A particle in a polyiamond of 31 triangles

·· ·· ·· ·· ▲A ▼B ▲C ·· ·· ··
·· ▲D ▼E ▲F ▼G ▲H ▼I ▲J ·· ··
·· ▼K ▲L ▼M ▲N ▼O ▲P ▼Q ▲R ▼S
▼T ▲U ▼V ▲W ▼X ▲Y ▼Z ▲a ▼b ▲c
·· ▼d ·· ·· ·· ▼e ·· ·· ·· ··

These equilateral triangles of side 1 are joined along their common edges. Bound the lowest eigenvalue λ₁ of the continuum −∇² with hard walls. How fast do the bounds converge?

Bounds are rounded outwards (lower ones down, upper ones up), and the tabulated levels μ are rounded down. Gaps and errors come from the printed numbers.

The area is 31√3/4, so Faber–Krahn gives λ₁ ≥ 1.353. Along the three lattice directions, chord lengths ℓ are at most (5, 5, 4) in M; (5, 4, 4) in F, G, N, O and X; (4, 4, 4) in H and I. Each chord costs at least π²/ℓ², |∇ψ|² is 2/3 of the three squared derivatives' sum, and no triangle, listed or not, has a smaller Σ1/ℓ² than the first, so λ₁ ≥ (2π²/3)(1/25 + 1/25 + 1/16) ≥ 0.9376.

Crouzeix–Raviart functions are linear on each triangle and match only at edge midpoints. Their lowest level μ obeys μu = 16u − 4s, where s sums u over the other edges of an edge's two triangles. By Collatz–Wielandt, the largest s/u for any positive u on the 37 inner edges bounds μ from below:

edge | u | s | s/u ≤
AB | 16 | 43 + 14 = 57 | 3.563
AG | 43 | 16 + 65 + 74 = 155 | 3.605
BC | 14 | 16 + 34 = 50 | 3.572
CI | 34 | 14 + 67 + 40 = 121 | 3.559
DE | 16 | 15 + 43 = 58 | 3.625
DK | 15 | 16 + 37 = 53 | 3.534
EF | 43 | 16 + 65 + 74 = 155 | 3.605
FG | 65 | 43 + 43 + 74 + 74 = 234 | 3.600
FM | 74 | 43 + 65 + 69 + 90 = 267 | 3.609
GH | 74 | 43 + 65 + 67 + 92 = 267 | 3.609
HI | 67 | 34 + 74 + 92 + 40 = 240 | 3.583
HO | 92 | 74 + 67 + 99 + 93 = 333 | 3.620
IJ | 40 | 34 + 67 + 44 = 145 | 3.625
JQ | 44 | 40 + 71 + 46 = 157 | 3.569
KL | 37 | 15 + 69 + 48 = 132 | 3.568
LM | 69 | 74 + 37 + 48 + 90 = 249 | 3.609
LV | 48 | 37 + 69 + 30 + 36 = 172 | 3.584
MN | 90 | 74 + 69 + 99 + 84 = 326 | 3.623
NO | 99 | 92 + 90 + 84 + 93 = 359 | 3.627
NX | 84 | 90 + 99 + 51 + 64 = 304 | 3.620
OP | 93 | 92 + 99 + 71 + 74 = 336 | 3.613
PQ | 71 | 44 + 93 + 74 + 46 = 257 | 3.620
PZ | 74 | 93 + 71 + 60 + 44 = 268 | 3.622
QR | 46 | 44 + 71 + 21 + 30 = 166 | 3.609
RS | 21 | 46 + 30 = 76 | 3.620
Rb | 30 | 46 + 21 + 25 + 16 = 108 | 3.600
TU | 12 | 30 + 12 = 42 | 3.500
UV | 30 | 48 + 12 + 12 + 36 = 108 | 3.600
Ud | 12 | 12 + 30 = 42 | 3.500
VW | 36 | 48 + 30 + 51 = 129 | 3.584
WX | 51 | 84 + 36 + 64 = 184 | 3.608
XY | 64 | 84 + 51 + 60 + 35 = 230 | 3.594
YZ | 60 | 74 + 64 + 35 + 44 = 217 | 3.617
Ye | 35 | 64 + 60 = 124 | 3.543
Za | 44 | 74 + 60 + 25 = 159 | 3.614
ab | 25 | 30 + 44 + 16 = 90 | 3.600
bc | 16 | 30 + 25 = 55 | 3.438

So μ ≥ 16 − 4×359/99 = 148/99, from NO. Liu's bound 1/λ₁ ≤ 1/μ + (0.1893h)² allows for what such functions miss on triangles of side h. With h = 1 it gives λ₁ ≥ 1.418. From above, take a continuous piecewise linear ψ with these values on the lattice with h = 1/2, where dots lie on the wall:

                     ·   ·   ·
                   ·   4   4   ·
         ·   ·   ·   8  10   7   ·
       ·   4   7  12  15  14   8   ·
     ·   4   9  14  18  19  15   8   ·   ·   ·
       ·   6  13  18  20  19  14   7   2   ·
 ·   ·   ·   8  13  16  17  14  10   5   ·
   ·   1   3   6   9  10  10   7   4   2   ·
     ·   1   ·   ·   ·   4   ·   ·   ·   ·   ·
       ·   ·           ·   ·
         ·               ·

With Σψ² = 5257 and Σψψ′ = 13999 over neighbouring pairs, λ₁ ≤ 32(15771 − 13999)/(15771 + 13999) ≤ 1.905. On finer meshes, the same two methods give:

h | edges | μ | lower | upper | gap/upper | time
1/2 | 167 | 1.7075 | 1.6817 | 1.8937 | 11% | 10 ms
1/4 | 706 | 1.756262 | 1.74938 | 1.81728 | 3.7% | 20 ms
1/8 | 2900 | 1.77319 | 1.77143 | 1.79392 | 1.3% | 80 ms
1/16 | 11752 | 1.779150 | 1.778707 | 1.786401 | 0.43% | 0.8 s (also bounding λ₂ to λ₅)

Given λ₂ ≥ 3.85 from the last mesh, Lehmann–Goerisch with 2885 quartic functions narrows this to 1.782504 ≤ λ₁ ≤ 1.782530.

Against λ₁ ≈ 1.782517, halving h divides the lower bound's error by 3.04, 2.99 and 2.91 in turn, and the upper bound's by 3.20, 3.05 and 2.94. The widest corner is 300°, where ψ grows as r^(3/5), so the factor should tend to 2^(6/5) = 2.30 rather than 4.